Laser alignment of singlet HSiBr at 100 GW/cm²

Treat singlet HSiBr as a rigid rotor with polarizabilities 10.94, 7.43 and 6.59 Å³ along its principal axes of inertia a, b and c (B3LYP/def2-TZVPPD), in a linearly polarized, nonresonant laser. With no angular momentum about the polarization, a state is a function of the polarization's direction n = (x, y, z) in that frame. In GHz, with L = −i n×∇ on the unit sphere, rounded rotational constants, a coupling of 0.3163 per Å³·GW/cm² and an isotropic shift dropped,

H = 226 L_x² + 4.618 L_y² + 4.525 L_z² − 138x² − 27y².

Ignoring nuclear spin, bound the ground level E, the distance δ to the lowest level that is odd under n → −n, and the alignment ⟨x²⟩. All claims are about this model, not about experiment.

Bounds, including derived ones, are rounded outwards (lower ones down, upper ones up). Percentages come from the printed numbers.

Write X = x², Y = y² and Z = z², so that X + Y + Z = 1. Since ‖(iL_x − w·yz)ψ‖² ≥ 0, L_x² ≥ w(Z − Y) − w²YZ for any real w, and cyclically for the other axes. The choices w = (−0.051, 4.66, −4.61) give

226 L_x² ≥ −11.526(Z − Y) − 0.587826YZ,
4.618 L_y² ≥ 21.51988(X − Z) − 100.2826408ZX,
4.525 L_z² ≥ −20.86025(Y − X) − 96.1657525XY,

so H ≥ U ≈ −95.62X − 36.334Y − 33.046Z − 0.588YZ − 100.283ZX − 96.166XY. A quadratic on a triangle is lowest at a corner, or at a stationary point of an edge or of the inside. The corners give −95.620, −36.334 and −33.046, and the stationary points −99.165 at (0.812, 0, 0.188), −99.156 at (0.808, 0.192, 0) and −99.166 at (0.811, 0.053, 0.137). Hence E ≥ −99.17, where the potential alone gives −138.

The table shows what each square is worth, with the other w's optimized again. If the w's add to zero, U is the local energy of the exponential of a quadratic form, as in Barta's method. Slack is the distance to the best upper bound below, −95.189275682, relative to the zero-point energy 42.8.

choice | bound | slack
all three free | −99.17 | 9.3%
sum zero: (−0.051, 4.7, −4.649) | −99.18 | 9.3%
without 226 L_x² | −99.27 | 9.5%
without 4.618 L_y² | −109.8 | 34%
without 4.525 L_z² | −109.5 | 33%

Here the third free parameter gains almost nothing over Barta's form.

From above, |x|⁴ has ⟨x²⟩ = 9/11 and energy 9.143·16/7 − 138·9/11 − 27/11, so E ≤ −94.46, too high by 1.7% of the zero-point energy. To converge, keep the spherical harmonics of one parity up to degree J (Ritz's upper bound), and among the rest replace the potential by −138. That lowers H and leaves only degree J + 2 coupled, while higher degrees lie above 4.525(J + 4)(J + 5) − 138.

J (even, odd) | E | odd level | δ | time
0, 1 | [−130, −55] | [−114, −79] | [−59, 51] | 8 ms
2, 3 | [−101, −90] | [−95.9, −93.9] | [−6, 8] | 10 ms
4, 5 | [−95.28, −94.97] | [−95.105, −95.066] | [−0.14, 0.22] | 10 ms
6, 7 | [−95.1900, −95.1863] | [−95.09586, −95.09556] | [0.0904, 0.0945] | 20 ms
8, 9 | [−95.189278, −95.189259] | [−95.0958169, −95.0958157] | [0.093442, 0.093463] | 20 ms
10, 11 | [−95.189275746, −95.189275682] | [−95.095816721, −95.095816688] | [0.0934589, 0.0934591] | 40 ms

This passes the three squares at J = 4. Without the laser δ would be 9.143, so it is now 0.010 of that. E is concave in the coefficient 138 of −x², with slope −⟨x²⟩. It is at least −94.3844 at 137 and −95.99501 at 139, and at most −95.18927 midway. So (−94.3844 + 95.18927)/1 ≤ ⟨x²⟩ ≤ (−95.18927 + 95.99501)/1, and the a axis of singlet HSiBr has 0.80487 ≤ ⟨x²⟩ ≤ 0.80574. The last Ritz state has means (0.805, 0.098, 0.097) for (X, Y, Z), uncertified.

Gaps and ratios use the printed bounds unless stated. Intermediate decimals and uncertified values are each rounded from full precision.